A local energy with a node for a quartic potential on the line

(a) A particle on the line has H = −d²/dx² + V with V = 9x⁴ + x² − 2|x| (ħ²/2m = 1). E₀ < E₁ < … are its levels among odd states. Bound the excited level E₁.
(b) As in (a), with V = 9x⁴ + 2x² − 2|x|.

Bounds are rounded outwards (lower ones down, upper ones up). Gaps and percentages come from the rounded numbers as printed.

(a) Writing ψ = xf(|x|) makes f a radial function in 3 dimensions, with ∇²f = f″ + 2f′/x and weight x². Below, x stands for |x|.

Let ξ = P exp(−∫W dx) have one node in x > 0. States that vanish at ξ's node form a subspace of codimension one, on which Barta's argument works on each side, so E₁ ≥ inf U with U = Hξ/ξ = V + div W − W² + (2WP′ − ∇²P)/P and div W = W′ + 2W/x. W is chosen to cancel the pole, and primes mean d/dx.

Take P = x − 3/5 and W = 5x²/2 + 23x/18. Then
  2WP′ − ∇²P = 5x² + 23x/9 − 2/x = (5x + 50/9 + 10/(3x))(x − 3/5)
  V + div W − W² = 11x⁴/4 − 115x³/18 − 205x²/324 + 8x + 23/6
  U = 11x⁴/4 − 115x³/18 − 205x²/324 + 13x + 169/18 + 10/(3x)
  x(U − 171/8) = 11x⁵/4 − 115x⁴/18 − 205x³/324 + 13x² − 863x/72 + 10/3 = (x − 3/4)²[(x − 1)²(11x/4 + 89/72) + 2(x − 3/2)² + 761x/5184 + 301/1728] + 143x/9216 + 9/1024 ≥ 0
so E₁ ≥ 171/8 > 21.3.

Upper bound. The eigenvalues of H on any two-dimensional subspace, its Ritz values, lie above E₀ and E₁ in turn. Take φ = x² e^(−6x) and the orthogonal χ = (x − 7/12)φ. Matrix elements are taken as (g, Hh) = ∫(g′h′ + Vgh). Averaging over the normalized φ², ⟨xⁿ⁺¹⟩/⟨xⁿ⟩ = (n + 7)/12, so ⟨1/x²⟩ = 24/5, ⟨1/x⟩ = 2, ⟨x⟩ = 7/12, ⟨x²⟩ = 7/18, ⟨x³⟩ = 7/24, ⟨x⁴⟩ = 35/144, ⟨x⁵⟩ = 385/1728 and ⟨x⁶⟩ = 385/1728. Then
  (φ, Hφ) = ⟨9x⁴ + x² − 2x + 36 − 24/x + 4/x²⟩ = 35/16 + 7/18 − 7/6 + 36 − 48 + 96/5 = 6199/720
  (φ, Hχ) = ⟨9x⁵ − 21x⁴/4 + x³ − 31x²/12 + 223x/6 − 51 + 20/x − 7/(3x²)⟩ = 385/192 − 245/192 + 7/24 − 217/216 + 1561/72 − 51 + 40 − 56/5 = −1087/2160
  (χ, Hχ) = ⟨9x⁶ − 21x⁵/2 + 65x⁴/16 − 19x³/6 + 5569x²/144 − 5665x/72 + 225/4 − 91/(6x) + 49/(36x²)⟩ = 385/192 − 2695/1152 + 2275/2304 − 133/144 + 38983/2592 − 39655/864 + 225/4 − 91/3 + 98/15 = 137101/103680
  ‖χ‖² = ⟨x² − 7x/6 + 49/144⟩ = 7/18 − 49/72 + 49/144 = 7/144
The Ritz values solve (E − 6199/720)(E − 137101/5040) = 1181569/226800, so E₀ ≤ 90247/5040 − √((2603/280)² + 1181569/226800) < 8.4 and E₁ ≤ 90247/5040 + √((2603/280)² + 1181569/226800) < 27.5.

So 21.3 ≤ E₁ ≤ 27.5, a gap of 38% of the spacing E₁ − E₀ (16.3). Numerically (uncertified) E₁ ≈ 23.42. On the same scale the lower bound misses it by 13%, and the upper by 25%.

(b) Take P = x − 5/8 and W = 5x − 61/40. Then
  2WP′ − ∇²P = 10x − 61/20 − 2/x = (10 + 16/(5x))(x − 5/8)
  V + div W − W² = 9x⁴ − 23x² + 53x/4 + 20279/1600 − 61/(20x)
  U = 9x⁴ − 23x² + 53x/4 + 36279/1600 + 3/(20x)
  x(U − 109/5) = 9x⁵ − 23x³ + 53x²/4 + 1399x/1600 + 3/20 = x(x − 19/20)²(9x² + 171x/10 + 547/400) + (831/2000)(x − 1/2)² + 8913x/160000 + 369/8000 ≥ 0
so E₁ ≥ 109/5 = 21.8.

Upper bound. Take φ = x² e^(−6x) and the orthogonal χ = (x − 7/12)φ. Averaging over the normalized φ², ⟨xⁿ⁺¹⟩/⟨xⁿ⟩ = (n + 7)/12, so ⟨1/x²⟩ = 24/5, ⟨1/x⟩ = 2, ⟨x⟩ = 7/12, ⟨x²⟩ = 7/18, ⟨x³⟩ = 7/24, ⟨x⁴⟩ = 35/144, ⟨x⁵⟩ = 385/1728 and ⟨x⁶⟩ = 385/1728. Then
  (φ, Hφ) = ⟨9x⁴ + 2x² − 2x + 36 − 24/x + 4/x²⟩ = 35/16 + 7/9 − 7/6 + 36 − 48 + 96/5 = 6479/720
  (φ, Hχ) = ⟨9x⁵ − 21x⁴/4 + 2x³ − 19x²/6 + 223x/6 − 51 + 20/x − 7/(3x²)⟩ = 385/192 − 245/192 + 7/12 − 133/108 + 1561/72 − 51 + 40 − 56/5 = −947/2160
  (χ, Hχ) = ⟨9x⁶ − 21x⁵/2 + 81x⁴/16 − 13x³/3 + 2809x²/72 − 5665x/72 + 225/4 − 91/(6x) + 49/(36x²)⟩ = 385/192 − 2695/1152 + 315/256 − 91/72 + 19663/1296 − 39655/864 + 225/4 − 91/3 + 98/15 = 140741/103680
  ‖χ‖² = ⟨x² − 7x/6 + 49/144⟩ = 7/18 − 49/72 + 49/144 = 7/144
The Ritz values solve (E − 6479/720)(E − 140741/5040) = 896809/226800, so E₀ ≤ 93047/5040 − √((7949/840)² + 896809/226800) < 8.8 and E₁ ≤ 93047/5040 + √((7949/840)² + 896809/226800) < 28.2.

So 21.8 ≤ E₁ ≤ 28.2, a gap of 39% of the spacing E₁ − E₀ (16.6). Numerically (uncertified) E₁ ≈ 24.17. On the same scale the lower bound misses it by 14%, and the upper by 24%.